A quantum dot of ten unit cubes in two layers

Layer 1:
A B ·
C D E

Layer 2:
· F G
H I J

Layers are stacked along z, with x to the right and y up the page. Bound the lowest eigenvalue λ of the continuum −∇² in the union of A to J, with ψ = 0 on its surface. How much does λ rise when one cube is removed?

Bounds, including those on each rise, are rounded outwards (lower ones down, upper ones up). Gaps and rises come from the printed bounds.

Enlarging the dot lowers λ, so the enclosing 3×2×2 box gives λ ≥ π²(1/9 + 1/4 + 1/4) ≥ 6.031. The ball of the same volume 10, with a radius just under 1.3366, lies lower too (Faber–Krahn), so λ ≥ π²/1.3366² ≥ 5.524. Along a wall-to-wall chord of length ℓ, the kinetic energy is at least π²/ℓ² per unit probability. Summed over the axis-parallel chords through a point, 1/ℓ² is 1/9 + 1/4 + 1/4 = 11/18 in C, D, I and J; 1/4 + 1/4 + 1/4 = 3/4 in B and F; 1/9 + 1/4 + 1 = 49/36 in E and H; 1/4 + 1/4 + 1 = 3/2 in A and G. So λ ≥ 11π²/18 ≥ 6.031.

A plane section, which costs at least its own lowest level (certified separately), can replace two of the chords. Each cube then pays for its section and for the chord normal to it.

normal | sections and their lower bounds | a cheapest cube | λ ≥
x | BDFI 4.93; ACH, EGJ 9.58 | D: 4.93 + π²/9 | 6.02
y | CDEHIJ 3.56; ABFG 8.58 | C: 3.56 + π²/4 | 6.02
z | ABCDE, FGHIJ 4.69 | B: 4.69 + π²/4 | 7.15

The inscribed 3×1×2 box CDEHIJ gives λ ≤ 49π²/36 ≤ 13.44. A better trial state mixes the normalized ground states of four boxes, each extended by zero: u₁ on CDEHIJ (3×1×2, level 13.44), u₂ on ABCD (2×2×1, level 14.81), u₃ on BDFI (1×2×2, level 14.81) and u₄ on FGIJ (2×2×1, level 14.81). Where they overlap, (∫uᵢuⱼ, ∫∇uᵢ·∇uⱼ) is (0.291, 1.77) for u₁u₂ and u₁u₄; (0.429, 2.60) for u₁u₃; (0.360, 2.67) for u₂u₃ and u₃u₄. These are rounded to the safe side, and ψ = 10u₁ + 5u₂ + 7u₃ + 5u₄ has ∫ψ² ≥ 367.66 and ∫|∇ψ|² ≤ 3901.99, so λ ≤ 10.62.

Hersch's method gives each shared face its own number p, and adds p∫ψ² over that face to the energy on one side and −p∫ψ² on the other, which changes nothing in total. Each cube then separates into intervals with these Robin coefficients at their ends (∞ at walls), and λ is at least the lowest cube's level. The table gives each interval's two coefficients and its ground state, with rounded constants and coordinates measured within the cube, and adds up the exact levels, each rounded down.

cube | x ends: ground state | y | z | level ≥
A | (∞, −1.6): sinh(1.43x) | (−0.9, ∞): sin(0.542(1−y)) | (∞, ∞): sin(πz) | −2.04 + 0.29 + 9.86 = 8.11
B | (1.6, ∞): sin(2.20(1−x)) | (−0.7, ∞): sin(0.921(1−y)) | (∞, 0): sin(πz/2) | 4.83 + 0.84 + 2.46 = 8.13
C | (∞, −0.9): sin(0.542x) | (∞, 0.9): sin(1.99y) | (∞, 0.9): sin(1.99z) | 0.29 + 3.97 + 3.97 = 8.23
D | (0.9, 1.6): cos(1.41x − 0.57) | (∞, 0.7): sin(1.92y) | (∞, 0): sin(πz/2) | 1.99 + 3.68 + 2.46 = 8.13
E | (−1.6, ∞): sinh(1.43(1−x)) | (∞, ∞): sin(πy) | (∞, −0.9): sin(0.542z) | −2.04 + 9.86 + 0.29 = 8.11
F | (∞, 1.6): sin(2.20x) | (−0.7, ∞): sin(0.921(1−y)) | (0, ∞): cos(πz/2) | 4.83 + 0.84 + 2.46 = 8.13
G | (−1.6, ∞): sinh(1.43(1−x)) | (−0.9, ∞): sin(0.542(1−y)) | (∞, ∞): sin(πz) | −2.04 + 0.29 + 9.86 = 8.11
H | (∞, −1.6): sinh(1.43x) | (∞, ∞): sin(πy) | (−0.9, ∞): sin(0.542(1−z)) | −2.04 + 9.86 + 0.29 = 8.11
I | (1.6, 0.9): cos(1.41x − 0.85) | (∞, 0.7): sin(1.92y) | (0, ∞): cos(πz/2) | 1.99 + 3.68 + 2.46 = 8.13
J | (−0.9, ∞): sin(0.542(1−x)) | (∞, 0.9): sin(1.99y) | (0.9, ∞): sin(1.99(1−z)) | 0.29 + 3.97 + 3.97 = 8.23

Hence λ ≥ 8.11, set by A, E, G and H, which beats the planes' 7.15. Subdividing tightens this. Each row below uses the optimal p on its grid for the lower bound, and Rayleigh–Ritz with piecewise triquadratic functions for the upper one. Graded parts grow as 1:3:5 from both ends.

parts per side | numbers p | functions | lower | upper | gap/upper | time
1 | 14 | 29 | 8.16 | 9.46 | 14% | 9 ms
2 equal | 176 | 411 | 8.47 | 9.23 | 8.2% | 30 ms
4 equal | 1664 | 4151 | 8.77 | 9.15 | 4.2% | 0.2 s
4 graded | 1664 | 4151 | 8.86 | 9.12 | 2.9% | 0.3 s
6 graded | 5904 | 15059 | 8.97 | 9.10 | 1.4% | 2.0 s

Removing a cube can only raise λ. The same method encloses the new level, here for four of the cubes, favouring the well-occupied ones, beside the (uncertified) probability that each held before. Rises are measured from [8.97, 9.10].

removed | probability | lower | upper | rise
B | 11% | 11.17 | 11.40 | 22% to 28%
C | 6.8% | 9.92 | 10.19 | 9.0% to 14%
D | 26% | 13.06 | 13.35 | 43% to 49%
E | 3.1% | 9.68 | 9.96 | 6.3% to 12%